A ladder of bounds on the lowest ¹A₁, ³B₂ and ¹B₂ levels of He₃⁴⁺ beside a charge −1/2 (60° rhombus, R = 1.25 bohr)

Two electrons move in the continuum around fixed point charges: He(1), He(2), He(3) and X go round a rhombus of side R, whose angle at He(1) is 60°, where R = 1.25. In atomic units Ĥ = h₁ + h₂ + 1/r₁₂, with h = −∇²/2 − 2/r_He(1) − 2/r_He(2) − 2/r_He(3) + (1/2)/r_X. Energies omit the Coulomb energy among the centres, −3·1/1.25 + 2·4/1.25 + 4/2.165 ≈ 5.848. The point group is C2v, with He(1) at (0, 1.08, −0.14), He(2) at (0, 0, 0.48), He(3) at (0, −1.08, −0.14) and X at (0, 0, −0.77). In each of the sectors ¹A₁ (totally symmetric), ³B₂ (transforming like y) and ¹B₂, the levels are E₀ ≤ E₁ ≤ …, with each multiplet counted once. Enclose E₀.

Bounds are rounded outwards (lower ones and ρ down, upper ones up). Percentage gaps come from the printed numbers.

The simplest bound drops the negative charge, which only repels the electrons, and unites the other centres. With the hydrogen-like g_A = −∇²/2 − 6/r_A, h ≥ (1/3)g_He(1) + (1/3)g_He(2) + (1/3)g_He(3), so dropping the electrons' own repulsion and filling each g's shells gives at least −36 for singlets (1s²) and −22.5 for triplets (1s 2s). The states of h below −0.695 are counted by the eigenvalues above 1 of its Birman–Schwinger kernel. Expanding that in 2024 Sturmians, with a bound on the rest, shows that eigenvalue number 31 is at most 0.986, so there are only 30: 13×a₁ + 7×b₂ + 7×b₁ + 3×a₂. Gaussian orbitals |i⟩ approximate those, and 3×b₂ + 4×a₁ + a₂ + 2×b₁ more allow for correlation. Bounds on their residuals prove h ≥ Σ eᵢ|i⟩⟨i| − 0.695(1 − P), where P projects on all 40. These are the main ones used below, with their radius about the centre of |charge|, their mean inverse distance from each kind of centre (which shows where they sit) and their e:

orbital | √⟨r²⟩ | ⟨1/r_He(1)⟩ | ⟨1/r_He(2)⟩ | ⟨1/r_X⟩ | e
1a₁ | 0.933 | 0.98 | 1.80 | 0.85 | −5.009
1b₂ | 1.29 | 1.34 | 0.83 | 0.77 | −3.967
2a₁ | 1.31 | 1.11 | 1.31 | 0.74 | −3.263
3a₁ | 1.9 | 0.62 | 0.79 | 0.68 | −2.191
2b₂ | 2.1 | 0.62 | 0.64 | 0.52 | −1.766
3b₂ | 2.7 | 0.52 | 0.46 | 0.44 | −1.575

¹A₁ has 17·18/2 (a₁⊗a₁) + 10·11/2 (b₂⊗b₂) + 9·10/2 (b₁⊗b₁) + 4·5/2 (a₂⊗a₂) = 263 configurations. ³B₂ has 17·10 (a₁⊗b₂) + 9·4 (b₁⊗a₂) = 206 configurations. ¹B₂ has 17·10 (a₁⊗b₂) + 9·4 (b₁⊗a₂) = 206 configurations. Without repulsion a configuration has its bare energy, the sum of its e. A state with an electron outside P is only known to lie above −5.009 − 0.695 = −5.704, a ceiling on every bound from these orbitals. Bazley's projection restores part of the repulsion: by Cauchy–Schwarz, 1/r₁₂ is at least the operator that is (Q r₁₂ Q)⁻¹ on a set Q of configurations and 0 elsewhere, so that replacement lowers every level.

Alone in Q, a configuration is lifted by 1/⟨r₁₂⟩, which is less than its true ⟨1/r₁₂⟩, while the others stay at their bare energies. The lowest few are:

sector | configuration | bare | ⟨r₁₂⟩ | bare + 1/⟨r₁₂⟩ | ⟨1/r₁₂⟩
¹A₁ | (1a₁)² | −5.009 − 5.009 = −10.018 | 1.147 | −9.15 | 1.17
¹A₁ | 1a₁ 2a₁ | −5.009 − 3.263 = −8.272 | 1.329 | −7.52 | 1.14
¹A₁ | (1b₂)² | −3.967 − 3.967 = −7.934 | 1.609 | −7.31 | 0.952
¹A₁ | 1a₁ 3a₁ | −5.009 − 2.191 = −7.200 | 1.775 | −6.64 | 0.770
³B₂ | 1a₁ 1b₂ | −5.009 − 3.967 = −8.976 | 1.741 | −8.40 | 0.655
³B₂ | 1b₂ 2a₁ | −3.967 − 3.263 = −7.230 | 2.031 | −6.74 | 0.582
³B₂ | 1a₁ 2b₂ | −5.009 − 1.766 = −6.775 | 2.051 | −6.29 | 0.577
³B₂ | 1a₁ 3b₂ | −5.009 − 1.575 = −6.584 | 2.736 | −6.22 | 0.436
¹B₂ | 1a₁ 1b₂ | −5.009 − 3.967 = −8.976 | 1.200 | −8.14 | 1.09
¹B₂ | 1b₂ 2a₁ | −3.967 − 3.263 = −7.230 | 1.289 | −6.45 | 1.11
¹B₂ | 1a₁ 2b₂ | −5.009 − 1.766 = −6.775 | 2.019 | −6.28 | 0.638
¹B₂ | 1a₁ 3b₂ | −5.009 − 1.575 = −6.584 | 2.719 | −6.22 | 0.489

With Q made of all configurations of the lowest orbitals (23 s in all), each sector's first two levels are bounded as follows:

orbitals | size of Q in ¹A₁ | E₀ ≥ | E₁ ≥ | size of Q in ³B₂ | E₀ ≥ | E₁ ≥ | size of Q in ¹B₂ | E₀ ≥ | E₁ ≥
1 | 1 | −9.147 | −8.272 | 0 | −8.976 | −7.230 | 0 | −8.976 | −7.230
2 | 2 | −9.124 | −8.272 | 1 | −8.402 | −7.230 | 1 | −8.143 | −7.230
3 | 4 | −9.093 | −7.512 | 2 | −8.387 | −6.775 | 2 | −8.123 | −6.775
4 | 5 | −9.090 | −7.512 | 2 | −8.387 | −6.775 | 2 | −8.123 | −6.775
6 | 12 | −9.072 | −7.507 | 4 | −8.378 | −6.775 | 4 | −8.116 | −6.775
9 | 18 | −9.070 | −7.501 | 13 | −8.370 | −6.699 | 13 | −8.093 | −6.409
13 | 34 | −9.065 | −7.486 | 21 | −8.370 | −6.695 | 21 | −8.092 | −6.401
30 | 153 | −9.057 | −7.477 | 112 | −8.365 | −6.689 | 112 | −8.082 | −6.391
35 | 203 | −9.045 | −7.464 | 163 | −8.360 | −6.677 | 163 | −8.059 | −6.367
40 | 263 | −9.016 | −7.427 | 206 | −8.349 | −6.664 | 206 | −8.030 | −6.351

For a normalized ψ of K symmetrized correlated Gaussians, λ = ⟨Ĥ⟩ is an upper bound and r = (Ĥ − λ)ψ is the residual. If λ < ρ ≤ E₁, then (Ĥ − E₀)(Ĥ − ρ) ≥ 0, which gives Temple's E₀ ≥ λ − ‖r‖²/(ρ − λ). Even with half its kinetic energy, h is certified to stay above −7.4. So with T the electrons' kinetic energy and any s > 0, Ĥ + c ≥ (T + s)/2 for c = 14.8 + s/2. Dividing the product by Ĥ + c discounts the residual's short wavelengths, and gives the weighted bound E₀ ≥ λ − μ(ρ + c)/(ρ − λ) for a certified μ ≥ 2⟨r|(T + s)⁻¹|r⟩. Both norms are rounded up far enough to cover the rounding of λ.

¹A₁ has ρ = −7.427, s = 2 and c = 15.8:

K | λ | ‖r‖² | μ | Temple's bound | weighted bound | seconds
4 | −8.853 | 8.33 | 0.214 | −14.70 | −10.110 | 0.1
8 | −8.923 | 6.39 | 0.0858 | −13.20 | −9.404 | 0.3
16 | −8.950 | 4.22 | 0.0213 | −11.73 | −9.068 | 0.6
32 | −8.9574 | 1.85 | 0.00392 | −10.17 | −8.9789 | 1.5
64 | −8.95883 | 0.734 | 0.000498 | −9.438 | −8.96156 | 3.7
128 | −8.958985 | 0.316 | 5.46×10⁻⁵ | −9.166 | −8.959284 | 13
256 | −8.9590015 | 0.128 | 7.09×10⁻⁶ | −9.0426 | −8.9590403 | 47

In the last row ρ − λ = 1.5320015, so the weighted bound subtracts 7.09×10⁻⁶·8.373/1.5320015 ≤ 0.0000388.

³B₂ has ρ = −6.664, s = 5 and c = 17.3:

K | λ | ‖r‖² | μ | Temple's bound | weighted bound | seconds
4 | −8.227 | 8.45 | 0.168 | −13.64 | −9.371 | 0.07
8 | −8.301 | 5.05 | 0.0500 | −11.39 | −8.626 | 0.2
16 | −8.3234 | 3.11 | 0.0118 | −10.20 | −8.3991 | 0.3
32 | −8.3278 | 1.66 | 0.00225 | −9.326 | −8.3422 | 1
64 | −8.32871 | 0.632 | 0.000245 | −8.709 | −8.33028 | 3.2
128 | −8.328804 | 0.241 | 2.85×10⁻⁵ | −8.474 | −8.328987 | 12
256 | −8.3288148 | 0.107 | 4.37×10⁻⁶ | −8.3931 | −8.3288428 | 48

In the last row ρ − λ = 1.6648148, so the weighted bound subtracts 4.37×10⁻⁶·10.636/1.6648148 ≤ 0.0000280.

¹B₂ has ρ = −6.351, s = 5 and c = 17.3:

K | λ | ‖r‖² | μ | Temple's bound | weighted bound | seconds
4 | −7.868 | 9.61 | 0.193 | −14.21 | −9.261 | 0.07
8 | −7.940 | 6.12 | 0.0606 | −11.80 | −8.358 | 0.1
16 | −7.965 | 3.72 | 0.0181 | −10.27 | −8.088 | 0.3
32 | −7.9725 | 1.83 | 0.00308 | −9.11 | −7.9933 | 0.8
64 | −7.97383 | 0.698 | 0.000390 | −8.404 | −7.97647 | 2.8
128 | −7.973981 | 0.352 | 5.08×10⁻⁵ | −8.191 | −7.974324 | 11
256 | −7.9739980 | 0.131 | 6.54×10⁻⁶ | −8.0548 | −7.9740422 | 50

In the last row ρ − λ = 1.6229980, so the weighted bound subtracts 6.54×10⁻⁶·10.949/1.6229980 ≤ 0.0000442.

Here are the lower bounds together. In brackets is each one's gap to the best upper bound, relative to the ionization energy (the ion's ground energy, from a separate trial function, less this level's upper bound: −4.999 + 8.959 = 3.960 for ¹A₁, −4.999 + 8.328 = 3.329 for ³B₂, −4.999 + 7.973 = 2.974 for ¹B₂).

method | ¹A₁ | ³B₂ | ¹B₂
united positive centres | −36 (683%) | −22.5 (426%) | −36 (942%)
bare | −10.018 (27%) | −8.976 (19%) | −8.976 (34%)
Bazley, one configuration | −9.147 (4.7%) | −8.402 (2.2%) | −8.143 (5.7%)
Bazley, 40 orbitals | −9.016 (1.4%) | −8.349 (0.61%) | −8.030 (1.9%)
Temple | −9.0426 (2.1%) | −8.3931 (1.9%) | −8.0548 (2.7%)
weighted | −8.9590403 (0.00098%) | −8.3288428 (0.00084%) | −7.9740422 (0.0015%)
E₀ ∈ | [−8.9590403, −8.9590015] | [−8.3288428, −8.3288148] | [−7.9740422, −7.9739980]

³B₂ − ¹A₁ is in [0.6301587, 0.6302255], and the first row whose bound on ³B₂ proves that order is "Bazley, one configuration". ¹B₂ − ¹A₁ is in [0.9849593, 0.9850423], and the first row whose bound on ¹B₂ proves that order is "Bazley, one configuration". The lowest triplet is ³B₂, as the same methods give ³A₁ ≥ −7.587, ³B₁ ≥ −6.817 and ³A₂ ≥ −6.189. The last trial functions have these means, which are not bounds (Σ runs over the electrons, and equivalent centres are averaged):

state | kinetic energy | r₁₂ | 1/r₁₂ | Σ1/r_He(1) | Σ1/r_He(2) | Σ1/r_X
¹A₁ | 3.791 | 1.39 | 0.927 | 2.056 | 3.147 | 1.680
³B₂ | 4.583 | 1.85 | 0.611 | 2.344 | 2.472 | 1.595
¹B₂ | 4.596 | 1.39 | 0.897 | 2.187 | 2.753 | 1.577